Barta and Temple with polynomials for a Coulomb-plus-linear potential in a disc

(a) A particle in the unit disc, with ψ = 0 on the boundary, has H = −∇² + V with V = 2/r + 20r (ħ²/2m = 1). E₀ is its lowest energy with angular momentum ℓ = 1. Enclose E₀.
(b) As in (a), with V = 4/r + 20r.
(c) As in (a), with V = 6/r + 20r.

Bounds are rounded outwards (lower ones down, upper ones up), the second level without V is rounded down, and energy variances are rounded up. Gaps and percentages come from the rounded numbers as printed.

(a) Writing ψ = re^(iθ)f(r) makes f a radial function in 4 dimensions, with ∇²f = f″ + 3f′/r and weight r³.

If f > 0 inside, Barta's inequality gives E₀ ≥ inf U, where U = Hf/f.

For f = (1 − r)(1 − 3r/5) = 1 − 8r/5 + 3r²/5, Hf = 34/(5r) − 8 + 106r/5 − 32r² + 12r³, and
  r(5 − 3r)(U − 221/8) = 34 − 1153r/8 + 1463r²/8 − 60r³ = (r − 1/2)²(483/8 − 60r) + (125/2)(r − 11/20)² ≥ 0
so E₀ ≥ 221/8 = 27.625.

Without V the second level of this sector is j² > 49, with j the second zero of the Bessel function of order 1. As
  r(V − 25/2) = 2 − 25r/2 + 20r² = 20(r − 5/16)² + 3/64 ≥ 0
H's second level is E₁ ≥ 49 + 25/2 > 61 = ρ. If E₁ ≥ ρ, then (H − E₀)(H − ρ) ≥ 0, so a state of mean energy η < ρ and variance σ² gives Temple's bounds η − σ²/(ρ − η) ≤ E₀ ≤ η.

For f = 1 − r/4 − 7r²/4 + r³, (H − 30)f = 11/(4r) − 33/2 + 9r + 99r²/2 − 65r³ + 20r⁴. Averaging over the normalized measure, ⟨rⁿ⟩ = 4/(n + 4). Then
  ‖f‖² = ⟨1 − r/2 − 55r²/16 + 23r³/8 + 41r⁴/16 − 7r⁵/2 + r⁶⟩ = 1 − 2/5 − 55/24 + 23/14 + 41/32 − 14/9 + 2/5 = 155/2016
  (f, (H − 30)f) = ⟨11/(4r) − 275/16 + 133r/16 + 631r²/8 − 877r³/8 − 331r⁴/8 + 633r⁵/4 − 100r⁶ + 20r⁷⟩ = 11/3 − 275/16 + 133/20 + 631/12 − 877/14 − 331/16 + 211/3 − 40 + 80/11 = −109/9240
  ‖(H − 30)f‖² = ⟨121/(16r²) − 363/(4r) + 1287/4 − 99r/4 − 1910r² + 3146r³ + 2481r⁴/4 − 6075r⁵ + 6205r⁶ − 2600r⁷ + 400r⁸⟩ = 121/8 − 121 + 1287/4 − 99/5 − 3820/3 + 12584/7 + 2481/8 − 2700 + 2482 − 10400/11 + 400/3 = 177/385
so η = 30 + (−109/9240)/(155/2016) = 254442/8525 and σ² = (177/385)/(155/2016) − (1308/8525)² < 5.96. Thus E₀ ≥ 254442/8525 − 5.96/(61 − 254442/8525) > 29.655.

So 29.655 ≤ E₀ ≤ 29.847, a gap of 1.3% of the kinetic energy (14.8). Numerically (uncertified) E₀ ≈ 29.7438. On the same scale the lower bounds 27.625 and 29.655 miss it by 14% and 0.60%, and the upper by 0.70%.

(b) For f = (1 − r)(1 − r/3) = 1 − 4r/3 + r²/3, Hf = 8/r − 8 + 64r/3 − 80r²/3 + 20r³/3, and
  r(3 − r)(1 − r)(U − 92/3) = 24 − 116r + 560r²/3 − 332r³/3 + 20r⁴ = (r − 1/2)²[(1 − r)(212/3 − 20r) + 4] + (49/3)(r − 4/7)² ≥ 0
so E₀ ≥ 92/3 > 30.666.

For f = (1 − r)(1 + 3r/2 − 3r²/2) = 1 + r/2 − 3r² + 3r³/2, Hf = 5/(2r) + 26 − 29r/2 + 16r² − 60r³ + 30r⁴, and
  r(2 + 3r − 3r²)(U − 95/3) = 5 − 19r/3 − 67r² + 155r³ − 60r⁴ = r(r − 2/5)²(107 − 60r) + (141/5)(r − 5/12)² + 5/48 + 7r/150 ≥ 0
so E₀ ≥ 95/3 > 31.666.

As
  r(V − 160/9) = 4 − 160r/9 + 20r² = 20(r − 4/9)² + 4/81 ≥ 0
H's second level is E₁ ≥ 49 + 160/9 > 66 = ρ.

For f = 1 + r/2 − 3r² + 3r³/2, (H − 34)f = 5/(2r) − 8 − 63r/2 + 118r² − 111r³ + 30r⁴. Averaging over the normalized measure, ⟨rⁿ⟩ = 4/(n + 4). Then
  ‖f‖² = ⟨1 + r − 23r²/4 + 21r⁴/2 − 9r⁵ + 9r⁶/4⟩ = 1 + 4/5 − 23/6 + 21/4 − 4 + 9/10 = 7/60
  (f, (H − 34)f) = ⟨5/(2r) − 27/4 − 43r + 130r² + 61r³/2 − 1707r⁴/4 + 525r⁵ − 513r⁶/2 + 45r⁷⟩ = 10/3 − 27/4 − 172/5 + 260/3 + 122/7 − 1707/8 + 700/3 − 513/5 + 180/11 = 1/1848
  ‖(H − 34)f‖² = ⟨25/(4r²) − 40/r − 187/2 + 1094r − 5803r²/4 − 5508r³ + 20437r⁴ − 28086r⁵ + 19401r⁶ − 6660r⁷ + 900r⁸⟩ = 25/2 − 160/3 − 187/2 + 4376/5 − 5803/6 − 22032/7 + 20437/2 − 37448/3 + 38802/5 − 26640/11 + 300 = 793/1155
so η = 34 + (1/1848)/(7/60) = 36657/1078 and σ² = (793/1155)/(7/60) − (5/1078)² < 5.89. Thus E₀ ≥ 36657/1078 − 5.89/(66 − 36657/1078) > 33.820.

So 33.820 ≤ E₀ ≤ 34.005, a gap of 1.3% of the kinetic energy (14.7). Numerically (uncertified) E₀ ≈ 33.9122. On the same scale the lower bounds 30.666, 31.666 and 33.820 miss it by 22%, 15% and 0.63%, and the upper by 0.63%.

(c) For f = (1 − r)(1 − r/2) = 1 − 3r/2 + r²/2, Hf = 21/(2r) − 13 + 23r − 30r² + 10r³, and
  r(2 − r)(1 − r)(U − 103/3) = 21 − 284r/3 + 149r² − 283r³/3 + 20r⁴ = (r − 3/5)²[(1 − r)(151/3 − 20r) + 91/15] + (r − 5/6)² + 7/4500 ≥ 0
so E₀ ≥ 103/3 > 34.333.

For f = (1 − r)(1 + 3r/2 − 3r²/2) = 1 + r/2 − 3r² + 3r³/2, Hf = 9/(2r) + 27 − 41r/2 + 19r² − 60r³ + 30r⁴, and
  r(2 + 3r − 3r²)(U − 36) = 9 − 9r − 86r² + 168r³ − 60r⁴ = (r − 1/2)²[r(108 − 60r) + 36] + r² ≥ 0
so E₀ ≥ 36.

As
  r(V − 175/8) = 6 − 175r/8 + 20r² = 20(r − 35/64)² + 19/1024 ≥ 0
H's second level is E₁ ≥ 49 + 175/8 > 70 = ρ.

For f = 1 + r − 4r² + 2r³, (H − 38)f = 3/r − 72r + 184r² − 156r³ + 40r⁴. Averaging over the normalized measure, ⟨rⁿ⟩ = 4/(n + 4). Then
  ‖f‖² = ⟨1 + 2r − 7r² − 4r³ + 20r⁴ − 16r⁵ + 4r⁶⟩ = 1 + 8/5 − 14/3 − 16/7 + 10 − 64/9 + 8/5 = 43/315
  (f, (H − 38)f) = ⟨3/r + 3 − 84r + 118r² + 316r³ − 996r⁴ + 1032r⁵ − 472r⁶ + 80r⁷⟩ = 4 + 3 − 336/5 + 236/3 + 1264/7 − 498 + 1376/3 − 944/5 + 320/11 = −1/231
  ‖(H − 38)f‖² = ⟨9/r² − 432 + 1104r + 4248r² − 26256r³ + 56320r⁴ − 63168r⁵ + 39056r⁶ − 12480r⁷ + 1600r⁸⟩ = 18 − 432 + 4416/5 + 2832 − 105024/7 + 28160 − 84224/3 + 78112/5 − 49920/11 + 1600/3 = 758/1155
so η = 38 + (−1/231)/(43/315) = 17959/473 and σ² = (758/1155)/(43/315) − (15/473)² < 4.81. Thus E₀ ≥ 17959/473 − 4.81/(70 − 17959/473) > 37.818.

So 37.818 ≤ E₀ ≤ 37.969, a gap of 1.0% of the kinetic energy (14.8). Numerically (uncertified) E₀ ≈ 37.9363. On the same scale the lower bounds 34.333, 36.000 and 37.818 miss it by 24%, 13% and 0.80%, and the upper by 0.22%.